Sharing out the kinetic energy in H₇⁶⁺ as a piece of the simple cubic lattice

Nuclei 1–7, each of charge 1, are fixed at (0,0,1), (0,1,0), (0,1,1), (0,2,1), (1,2,0), (1,2,1) and (2,2,1), in units of 0.6. An electron in ℝ³, at distances r₁, …, r₇ from them, has H = −½Δ − 1/r₁ − … − 1/r₇ in atomic units. How well do fragments of fewer than 7 nuclei bound its ground energy E from below?

Bounds are rounded outwards (lower ones down, upper ones up). Gaps, and the percentages of them closed, come from the printed bounds.

The point group Cs makes the sites within {1,7}, {2,5} and {3,6} equivalent. The distances are
site | to 1 | to 2 | to 3 | to 4 | to 5 | to 6 | to 7
1 | 0 | 0.849 | 0.6 | 1.2 | 1.47 | 1.34 | 1.70
2 | 0.849 | 0 | 0.6 | 0.849 | 0.849 | 1.04 | 1.47
3 | 0.6 | 0.6 | 0 | 0.6 | 1.04 | 0.849 | 1.34
4 | 1.2 | 0.849 | 0.6 | 0 | 0.849 | 0.6 | 1.2

If H is an average of Hamiltonians with charges on fewer sites, E is at least the average of their ground energies, since H's ground state is a trial state for each of these fragments. If each fragment's weight is shared among its images under Cs, it's enough to match the total charges 2 on {1,7}, 2 on {2,5}, 2 on {3,6} and 1 on {4}. Single atoms do best with charge 7 each and the weights 2/7, 2/7, 2/7 and 1/7, which gives E ≥ −24.5. For more sites, a search with linear programs picks weights, and charges in steps of 0.5. Beyond pairs it skips some sets of sites, favouring the most spread out. Pairs are certified in spheroidal coordinates, larger fragments by Birman–Schwinger.

With nearest-neighbour pairs:
−½Δ − 5/r₁ − 2/r₃ (sites 0.6 apart) ≥ −15.94, weight 2/5
−½Δ − 5/r₂ − 2/r₃ (sites 0.6 apart) ≥ −15.94, weight 2/5
−½Δ − 2/r₃ − 5/r₄ (sites 0.6 apart) ≥ −15.94, weight 1/5
The charges add up: (2/5)(5) = 2 on {1,7}; (2/5)(5) = 2 on {2,5}; (2/5)(2) + (2/5)(2) + (1/5)(2) = 2 on {3,6}; (1/5)(5) = 1 on {4}. So E ≥ −(2/5)(15.94) − (2/5)(15.94) − (1/5)(15.94) ≥ −15.94.

With all pairs:
−½Δ − 3.5/r₁ − 3.5/r₄ (sites 1.2 apart) ≥ −9.55, weight 2/7
−½Δ − 3.5/r₁ − 3.5/r₅ (sites 1.47 apart) ≥ −8.78, weight 1/7
−½Δ − 3.5/r₁ − 3.5/r₆ (sites 1.34 apart) ≥ −9.11, weight 1/7
−½Δ − 3.5/r₂ − 3.5/r₆ (sites 1.04 apart) ≥ −10.19, weight 3/7
The charges add up: (2/7)(3.5) + (1/7)(3.5) + (1/7)(3.5) = 2 on {1,7}; (1/7)(3.5) + (3/7)(3.5) = 2 on {2,5}; (1/7)(3.5) + (3/7)(3.5) = 2 on {3,6}; (2/7)(3.5) = 1 on {4}. So E ≥ −(2/7)(9.55) − (1/7)(8.78) − (1/7)(9.11) − (3/7)(10.19) ≥ −9.66.

With triples:
−½Δ − 2/r₁ − 2/r₂ − 2.5/r₆ (sites 0.849, 1.34, 1.04 apart) ≥ −7.38, weight 36/175
−½Δ − 2.5/r₁ − 2/r₂ − 3/r₆ ≥ −8.95, weight 16/175
−½Δ − 3/r₁ − 2.5/r₄ − 2.5/r₅ (sites 1.2, 1.47, 0.849 apart) ≥ −9.33, weight 8/25
−½Δ − 2.5/r₁ − 2.5/r₄ − 2.5/r₇ (sites 1.2, 1.70, 1.2 apart) ≥ −7.79, weight 2/25
−½Δ − 2/r₂ − 1.5/r₃ − 2.5/r₆ (sites 0.6, 1.04, 0.849 apart) ≥ −7.65, weight 53/175
The charges add up: (36/175)(2) + (16/175)(2.5) + (8/25)(3) + (2/25)(5) = 2 on {1,7}; (36/175)(2) + (16/175)(2) + (8/25)(2.5) + (53/175)(2) = 2 on {2,5}; (36/175)(2.5) + (16/175)(3) + (53/175)(4) = 2 on {3,6}; (8/25)(2.5) + (2/25)(2.5) = 1 on {4}. So E ≥ −(36/175)(7.38) − (16/175)(8.95) − (8/25)(9.33) − (2/25)(7.79) − (53/175)(7.65) ≥ −8.27.

With quadruples:
−½Δ − 2/r₁ − 1.5/r₂ − 2/r₄ − 2/r₅ (sites 0.849, 1.2, 1.47, 0.849, 0.849, 0.849 apart) ≥ −8.66, weight 12/71
−½Δ − 1.5/r₁ − 2/r₂ − 2/r₄ − 2.5/r₇ (sites 0.849, 1.2, 1.70, 0.849, 1.47, 1.2 apart) ≥ −8.46, weight 1/71
−½Δ − 2/r₁ − 2/r₂ − 2.5/r₄ − 3/r₇ ≥ −10.47, weight 18/71
−½Δ − 0.5/r₁ − 2/r₃ − 1.5/r₅ − 1.5/r₆ (sites 0.6, 1.47, 1.34, 1.04, 0.849, 0.6 apart) ≥ −6.43, weight 36/71
−½Δ − 1.5/r₁ − 2/r₃ − 2/r₅ − 2/r₆ ≥ −9.27, weight 4/71
The charges add up: (12/71)(2) + (1/71)(4) + (18/71)(5) + (36/71)(0.5) + (4/71)(1.5) = 2 on {1,7}; (12/71)(3.5) + (1/71)(2) + (18/71)(2) + (36/71)(1.5) + (4/71)(2) = 2 on {2,5}; (36/71)(3.5) + (4/71)(4) = 2 on {3,6}; (12/71)(2) + (1/71)(2) + (18/71)(2.5) = 1 on {4}. So E ≥ −(12/71)(8.66) − (1/71)(8.46) − (18/71)(10.47) − (36/71)(6.43) − (4/71)(9.27) ≥ −8.02.

All 7 nuclei together, with 9 Sturmian shells each, give −7.6696 ≤ E ≤ −7.6629 in 2.6 s. Gaps are measured from −7.6629.
fragments | site sets tried | lower | gap/(−E) | previous gap closed | added time
atoms | 4 | −24.5 | 220% | – | –
nearest-neighbour pairs | 3 | −15.94 | 108% | 51% | 0.6 s
all pairs | 12 | −9.66 | 26% | 76% | 0.8 s
triples | 13 | −8.27 | 7.9% | 70% | 25 s
quadruples | 9 | −8.02 | 4.7% | 41% | 46 s

By weight, the chosen pairs are 1.19 apart, against 0.976 over all 21 pairs. Searching again without one pair and its equivalents takes −9.66 to −9.92 for {2,6}, −9.82 for {1,4}, −9.75 for {1,5} and −9.75 for {1,6}. The pair bound lets each fragment choose its own state, with these uncertified moments:
state | ⟨−½Δ⟩ | ⟨1/r⟩ at 1,7 | ⟨1/r⟩ at 2,5 | ⟨1/r⟩ at 3,6 | ⟨1/r⟩ at 4
{1,4}, charges 3.5, 3.5 | 5.35 | 2.13 | – | – | 2.13
{1,5}, charges 3.5, 3.5 | 5.43 | 2.03 | 2.03 | – | –
{1,6}, charges 3.5, 3.5 | 5.37 | 2.07 | – | 2.07 | –
{2,6}, charges 3.5, 3.5 | 5.45 | – | 2.23 | 2.23 | –
all 7 | 2.4 | 1.05 | 1.46 | 1.69 | 1.67
On average they pay 5.41 of kinetic energy for 15.1 of attraction, where the real state pays 2.4 for 10.1.